Moment hierarchy for the spin-1/2 Heisenberg model on a 1/3-depleted simple cubic lattice, J = (1, −1, 0.8)

Spins 1/2 sit on an infinite simple cubic lattice with 1/3 of its sites removed. Its 3D cell has four sites (A1, A2, B1, B2), and B1(−1,0,0) is B1 shifted by (−1,0,0) cells. Each cell's eight bonds form three symmetry classes:
class 1, J₁ = 1: A1–B1, A1–B1(−1,0,0), A2–B2, A2–B2(−1,0,0) (making chains)
class 2, J₂ = −1: B1–B2, B1–B2(−1,0,0) (making chains)
class 3, J₃ = 0.8: A1–A2(0,0,−1), A1–A2(0,−1,−1) (making chains)
H = Σ J Sᵢ·Sⱼ counts each bond once, with ħ = 1. Bound the ground-state energy per site, e.

Bounds and proved ranges are rounded outwards (lower ends down, upper ends up), and a tiny safety margin can shift even round values. Gaps and percentages come from the printed numbers.

Let c₁, c₂, c₃ be the means of ⟨S·S⟩ over each class. Then e = c₁ − 0.5 c₂ + 0.4 c₃. Squares give a first bound. Their four-spin terms cancel by S×S = iS, and an unbonded pair is given its extreme S·S.
Let S be A1's spin, and L₁ the sum over B1, B1(−1,0,0) and L₃ the sum over A2(0,0,−1), A2(0,−1,−1). For U = −2.3 S − 0.5 L₁ − 0.2 L₃ + iS×(L₁ + 0.4 L₃) and V = 1.1 + S·(L₁ + 0.4 L₃),
  0 ≤ U†·U + V² = 5.1775 + 7.1 S·L₁ + 3.32 S·L₃ + L₁² + 0.8 L₁·L₃ + 0.16 L₃².
On average S·L₁ = 2c₁, S·L₃ = 2c₃, L₁² ≤ 2, L₁·L₃ ≤ 1 and L₃² ≤ 2, so 14.2 c₁ + 6.64 c₃ ≥ −8.2975.
Let S be B1's spin, and L₁ the sum over A1, A1(1,0,0) and L₂ the sum over B2, B2(−1,0,0). For U = 1.7 S + 0.2 L₁ − 0.5 L₂ + iS×(−0.4 L₁ + L₂) and V = −0.9 + S·(−0.4 L₁ + L₂),
  0 ≤ U†·U + V² = 2.9775 + 2.44 S·L₁ − 8.9 S·L₂ + 0.16 L₁² − 0.8 L₁·L₂ + L₂².
On average S·L₁ = 2c₁, S·L₂ = 2c₂, L₁² ≤ 2, L₁·L₂ ≥ −3 and L₂² ≤ 2, so 4.88 c₁ − 17.8 c₂ ≥ −7.6975.
Multiplying by 0.06077 and 0.02809 and adding gives e ≥ −0.72047 + R, with the remainder R = −0.00002 c₁ + 0.000002 c₂ − 0.00352 c₃ (rounded away from zero). Since c₁ ≤ 1/4, c₂ ≥ −3/4 and c₃ ≤ 1/4, R ≥ −0.00089. So e ≥ −0.7214.

Any state bounds e from above. These repeat a unit along the given cell vectors, perhaps with commuting or disjoint gates on top, so that interval arithmetic can evaluate them on the infinite lattice.
optimized unit | repeated by | e ≤
eight unentangled spins | (1,0,0) (1,−1,−2) (0,1,0) | −0.475 + 10⁻⁶
eight spins with 16 commuting gates exp(−iθSᶻSᶻ), one a bond, in local axes | (1,0,0) (1,−1,−2) (0,1,0) | −0.5775
one 16-site cluster | (2,0,0) (1,−1,−2) (0,1,0) | −0.5541
one 16-site cluster joined by four 4-site gates | (2,0,0) (1,−1,−2) (0,1,0) | −0.5858

The matrix ⟨P†Q⟩ over any list of operators is positive semidefinite in every state. A ground state averaged over symmetries keeps its energy, so entries can be equated under translations and 8 point operations, and many vanish or coincide by spin symmetries and time reversal. Optimizing over the remaining entries, or moments, is a semidefinite program, whose dual certificate is verified in interval arithmetic. Lists are centred on A1 and B1, with 1 included, and reach is the sum of an operator's sites' distances from the centre, in bonds. For example, with A1, B1, A2(0,0,−1) as sites 0 to 2, the matrix's real part, summed over components, includes
P \ Q | S₀ | S₁ | S₂ | iS₀×S₁ | iS₀×S₂
S₀ | 3/4 | c₁ | c₃ | −c₁ | −c₃
S₁ | c₁ | 3/4 | ⟨S₁·S₂⟩ | c₁ | 0
S₂ | c₃ | ⟨S₁·S₂⟩ | 3/4 | 0 | c₃
iS₀×S₁ | −c₁ | c₁ | 0 | 3/8 − (1/2)c₁ | (1/2)⟨S₁·S₂⟩
iS₀×S₂ | −c₃ | 0 | c₃ | (1/2)⟨S₁·S₂⟩ | 3/8 − (1/2)c₃

rung | operators added (how many at each centre) | moments | e ≥ | relative gap to −0.5858 | uncertified c₁, c₂, c₃ | seconds
1 | Sᵢ to reach 1 (5+5) | 9 | −1.4251 | 143% | −0.75, 0.75, −0.75 | <0.1
2 | Sᵢ to reach 3 (38+34) | 93 | −1.4251 | 143% | −0.75, 0.75, −0.75 | <0.1
3 | Sᵢ·Sⱼ on bonds to reach 3 (16+16) | 135 | −0.7629 | 30% | −0.47, 0.25, −0.42 | <0.1
4 | Sᵢ×Sⱼ on bonds to reach 5 (48+40) | 464 | −0.6324 | 8.0% | −0.40, 0.22, −0.30 | 0.2
5 | rank-2 SᵢSⱼ on bonds to reach 3 (16+16) | 464 | −0.6324 | 8.0% | −0.40, 0.22, −0.30 | 0.2
6 | products of spins two steps apart to reach 2 (51+45) | 979 | −0.6198 | 5.8% | −0.40, 0.21, −0.29 | 0.7
7 | three-spin products to reach 3 (72+72) | 1309 | −0.6132 | 4.7% | −0.39, 0.21, −0.29 | 1
8 | Sᵢ to reach 5 (140+134); Sᵢ·Sⱼ on bonds to reach 5 (48+40); Sᵢ×Sⱼ on bonds to reach 7 (104+96); rank-2 SᵢSⱼ on bonds to reach 5 (48+40); three-spin products to reach 4 (76+84) | 4323 | −0.6084 | 3.9% | −0.39, 0.21, −0.29 | 33
Rank 2 is the symmetric traceless part of the tensor product, and pairs two steps apart get all three products. Three-spin products live on connected triples, as Sᵢ(Sⱼ·Sₖ) and Sᵢ·(Sⱼ×Sₖ). The levels of a three-arm star require 2c₁ + c₃ ≥ −1.25, but rungs 1, 2 and 3 have −2.25, −2.25 and −1.36. Rung 4 has −1.10.

Starting from rung 7's −0.6132, each group of operators is either dropped or extended by one shell, and the extensions' gains were used to choose rung 8:
operators | e ≥ if dropped | next reach (how many) | moments | e ≥ if extended
Sᵢ | −0.6201 | 4 (78+74) | 1967 | −0.6112
Sᵢ·Sⱼ on bonds | −0.6132 | 5 (48+40) | 1565 | −0.6132
Sᵢ×Sⱼ on bonds | −0.6229 | 7 (104+96) | 2270 | −0.6106
rank-2 SᵢSⱼ on bonds | −0.6132 | 5 (48+40) | 1565 | −0.6132
products of spins two steps apart | −0.6156 | 4 (183+171) | 2939 | −0.6103
three-spin products | −0.6198 | 4 (76+84) | 1493 | −0.6131
Dropping Sᵢ×Sⱼ on bonds costs most, 0.0097 or 35% of that rung's gap. Of the extensions that were run, that of products of spins two steps apart gains most, 0.0029 or 11% of that rung's gap. Adding Sᵢ·Sⱼ on bonds gained 0.6622 at first, but none of that is lost by dropping them now.

Rung 8 raises the −0.7214 worked out above to −0.6084, with a separate certificate that isn't printed. So −0.6084 ≤ e ≤ −0.5858, which is 0.1108 to 0.1334 below the unentangled state's −0.475. Quantum Monte Carlo on 1152 sites at temperature 1/40 gives an uncertified −0.5929 ± 0.0001, 69% of the way from the lower bound to the upper. Minimizing and maximizing a mean under rung 7 and e ≤ −0.5858 bounds it too.
symmetry-averaged mean | rung 8, uncertified | best trial state | proved range
c₁ | −0.390 | −0.368 | −0.443 to −0.313
c₂ | 0.208 | 0.202 | 0.124 to 0.247
c₃ | −0.286 | −0.293 | −0.386 to −0.143
S·S on A1–A1(1,0,0) (2 steps) | 0.199 | not run | 0.076 to 0.247
S·S on A1–B2(−1,0,0) (2 steps) | −0.225 | not run | −0.364 to −0.075
S·S on A1–B1(0,0,−1) (3 steps) | 0.187 | not run | ≥ −0.021
S·S on A1–A2(1,0,−1) (3 steps) | −0.175 | not run | not run
S·S on A1–A1(0,0,1) (4 steps) | −0.169 | not run | not run

At other values of J₂, rung 7 and a state with commuting gates, its repeating unit and angles chosen afresh for each row, give these bounds, beside the rung's uncertified means:
J₂ | e ≥ | e ≤ | relative gap | c₁ | c₂ | c₃ | S·S on A1–A1(1,0,0)
−1.75 | −0.6953 | −0.6572 | 5.8% | −0.38 | 0.23 | −0.30 | 0.21
−1.5 | −0.6673 | −0.6301 | 5.9% | −0.38 | 0.22 | −0.30 | 0.21
−1.25 | −0.6399 | −0.6035 | 6.0% | −0.39 | 0.22 | −0.29 | 0.21
−0.75 | −0.5875 | −0.5522 | 6.4% | −0.40 | 0.20 | −0.28 | 0.20
−0.5 | −0.5632 | −0.5277 | 6.7% | −0.41 | 0.19 | −0.27 | 0.20
0 | −0.5245 | −0.4819 | 8.8% | −0.43 | 0.00 | −0.25 | 0.20